Sums of squares for a spin-½ chain of period two with YY, XX and ZX terms

Each cell n ∈ ℤ has two spins ½, with Pauli matrices (Xₙ, Yₙ, Zₙ) and (X′ₙ, Y′ₙ, Z′ₙ), and

H = Σₙ [Y′ₙYₙ₊₁ − XₙX′ₙ − 0.5 ZₙX′ₙ].

Bound the ground-state energy per cell, e, by writing H as a constant plus squares.

Bounds are rounded outwards (lower ones down, upper ones up), but values after ≈ are rounded to the nearest. Gaps come from the printed numbers.

Term by term, e ≥ −2.5. Anticommuting terms do better: (Y′₁Y₂ − X₁X′₁ − 0.5Z₁X′₁)² = 2.25, so e ≥ −1.5.

A square A†A has a nonnegative mean, and a Pauli string's lies in [−1, 1]. Write ≃ for equality once summed over translates.
A = 3 − 2X₁X′₁ − Z₁X′₁ + 2Y′₁Y₂ has A†A = 18 − 12X₁X′₁ − 6Z₁X′₁ + 12Y′₁Y₂.
The summand of H is then ≃ (1/12) A†A − 3/2, so e ≥ −3/2 ≈ −1.5000. That does no better than the anticommuting sets.

Matrix-product states of bond dimension χ give e ≤ −1.354 (χ = 2) and −1.356 (χ = 4 to 32). The best product state found has −1.118, which puts the correlation energy at about 0.238. Gaps to −1.356 below are fractions of that.

A semidefinite program finds the best squares built from all strings, of limited length, in a window of sites (ordered 1, 1′, 2, …), with leftover terms of H bounded by their size:

most factors | most sites spanned | window | strings | e ≥ | gap | time
1 | 1 | 4 | 13 | −2.119 | 321% | 0.02 s
1 | 1 | 12 | 37 | −2.119 | 321% | 0.02 s
2 | 2 | 4 | 40 | −1.50001 | 61% | 0.03 s
2 | 2 | 10 | 112 | −1.50001 | 61% | 0.05 s
2 | 3 | 6 | 100 | −1.50001 | 61% | 0.05 s
3 | 3 | 4 | 112 | −1.50001 | 61% | 0.05 s
3 | 3 | 6 | 208 | −1.416 | 25% | 0.1 s
2 | 3 | 10 | 184 | −1.50001 | 61% | 0.07 s
3 | 3 | 8 | 304 | −1.388 | 13% | 0.2 s
3 | 3 | 12 | 496 | −1.377 | 8.8% | 0.6 s
3 | 4 | 6 | 397 | −1.416 | 25% | 0.3 s
4 | 4 | 6 | 640 | −1.416 | 25% | 1 s
4 | 4 | 8 | 1024 | −1.388 | 13% | 5 s

So −1.377 ≤ e ≤ −1.356. The lower bound comes from the row (3, 3, 12), by a separate certificate that is not printed. The row (3, 3, 12) falls from −1.377 to −1.407 when the squares may not use Y′ₙYₙ₊₁ anywhere, −1.405 without XₙX′ₙ, −1.398 without XₙZ′ₙYₙ₊₁, −1.397 without the identity, −1.397 without ZₙX′ₙ, −1.396 without Y′ₙZₙ₊₁X′ₙ₊₁, −1.382 without ZₙZ′ₙYₙ₊₁ and −1.381 without Y′ₙXₙ₊₁X′ₙ₊₁. Other strings, which it uses no more than these, were not tested.

uncertified mean | best row's optimum | trial state
Y′ₙYₙ₊₁ | −0.572 | −0.517
XₙX′ₙ | 0.644 | 0.671
ZₙX′ₙ | 0.322 | 0.336